7 repelling beads joined by 11 springs

Classical beads a to g move in three dimensions. Each of the springs ab, ac, ae, af, ag, bc, cd, de, df, dg, fg has the energy r²/2, and each of the 21 pairs of beads adds 1/r², r being their distance. Springs can cross. Enclose the lowest energy E₀.

Bounds are rounded outwards (lower ones down, upper ones up), the best c down, and energies in other dimensions up. Unless stated otherwise, gaps come from the printed bounds.

For any w > 0, 1/r² ≥ m(w) − wr²/2 with m = √(2w), and equality at w = 2/r⁴. Giving each pair a weight w leaves Σ m(w) plus a quadratic form in the positions, with the matrix Ω = L − L(w), where L is the springs' graph Laplacian and L(w) that of the weights. So Ω ⪰ 0 proves E₀ ≥ Σ m(w).

Equal weights. The degrees are 5, 2, 3, 4, 2, 3, 3, and det(λ − L) = λ(λ − 2)(λ − 4)(λ⁴ − 16λ³ + 89λ² − 200λ + 147). Its lowest nonzero root, 1.4424, must cover the eigenvalue 7w of L(w), so w = 0.206 (rounded down) and E₀ ≥ 13.47.

Paths. There are 11, 10 pairs at graph distances D = 1, 2. Try w = c/D⁴. By Cauchy–Schwarz a pair's r² is at most D times the sum of r² along a shortest path, so it loads each spring there by c/D³, shared equally among such paths. The loads, divided by c, are
ab: 1 + 3/8 = 1.375
ae cd: 1 + (11/4)/8 = 1.3438
af ag: 1 + (9/4)/8 = 1.2813
ac de: 1 + (7/4)/8 = 1.2188
df dg: 1 + (5/4)/8 = 1.1563
bc: 1 + 1/8 = 1.125
fg: 1
Loads up to 1 keep Ω ⪰ 0, so c ≈ 0.7273. The unrounded c gives m ≈ 1.2060, 0.3015 and E₀ ≥ 16.28. Testing Ω directly allows c = 0.8059, for 17.13.

Free weights. E is convex in the Gram matrix of the beads, so its minimum in 6 dimensions is easy to find, and its unrounded distances give the best w, here rounded down.
pairs | D | r | w | m | r in 3D
ab | 1 | 1.315 | 0.668 | 1.1559 | 1.31
ac | 1 | 1.257 | 0.801 | 1.2657 | 1.25
ae | 1 | 1.374 | 0.56 | 1.0583 | 1.39
af ag | 1 | 1.324 | 0.65 | 1.1402 | 1.32–1.35
bc | 1 | 1.235 | 0.858 | 1.3100 | 1.24
cd | 1 | 1.380 | 0.551 | 1.0498 | 1.39
de | 1 | 1.307 | 0.684 | 1.1696 | 1.30
df dg | 1 | 1.276 | 0.753 | 1.2272 | 1.27–1.30
fg | 1 | 1.155 | 1.12 | 1.4967 | 1.12
ad | 2 | 1.389 | 0.537 | 1.0363 | 1.37
bd | 2 | 2.342 | 0.0664 | 0.3644 | 2.35
be | 2 | 2.324 | 0.0685 | 0.3701 | 2.26
bf bg | 2 | 2.432 | 0.0571 | 0.3379 | 2.29–2.62
ce | 2 | 1.846 | 0.172 | 0.5865 | 1.76
cf cg | 2 | 1.970 | 0.132 | 0.5138 | 1.78–2.23
ef eg | 2 | 1.888 | 0.157 | 0.5604 | 1.68–2.22
Ω has the diagonal 1.134, 0.225, 0.354, 0.656, 0.202, 0.131, 0.131, and exact elimination finds only the positive pivots 1.13, 0.128, 0.005, 0.006, 0.002, 0.005. So E₀ ≥ 18.42. Weights of 14 digits (<0.01 s) give 18.436, and with the best of 150 descents in 3D,
18.436 ≤ E₀ ≤ 18.523.

Relative to the upper bound, the gap is 27% with equal weights, 12% with paths, 7.5% with the best c and 0.47% with free weights. The relaxed optimum spans 4 dimensions (numerically), with Σx² = 4.75, 2.13, 1.22, 0.667 along its principal axes. The trial has Σx² = 4.95, 2.51, 1.42. Of the gap, from unrounded values, 1.4% is the quadratic form Ω, and the tangents lose 98.6%, led by the rows of ef (51.5%), cf (30.0%) and bf (7.1%). The best energies found in 1D (27.138) and in 2D (19.481) obey the same bound.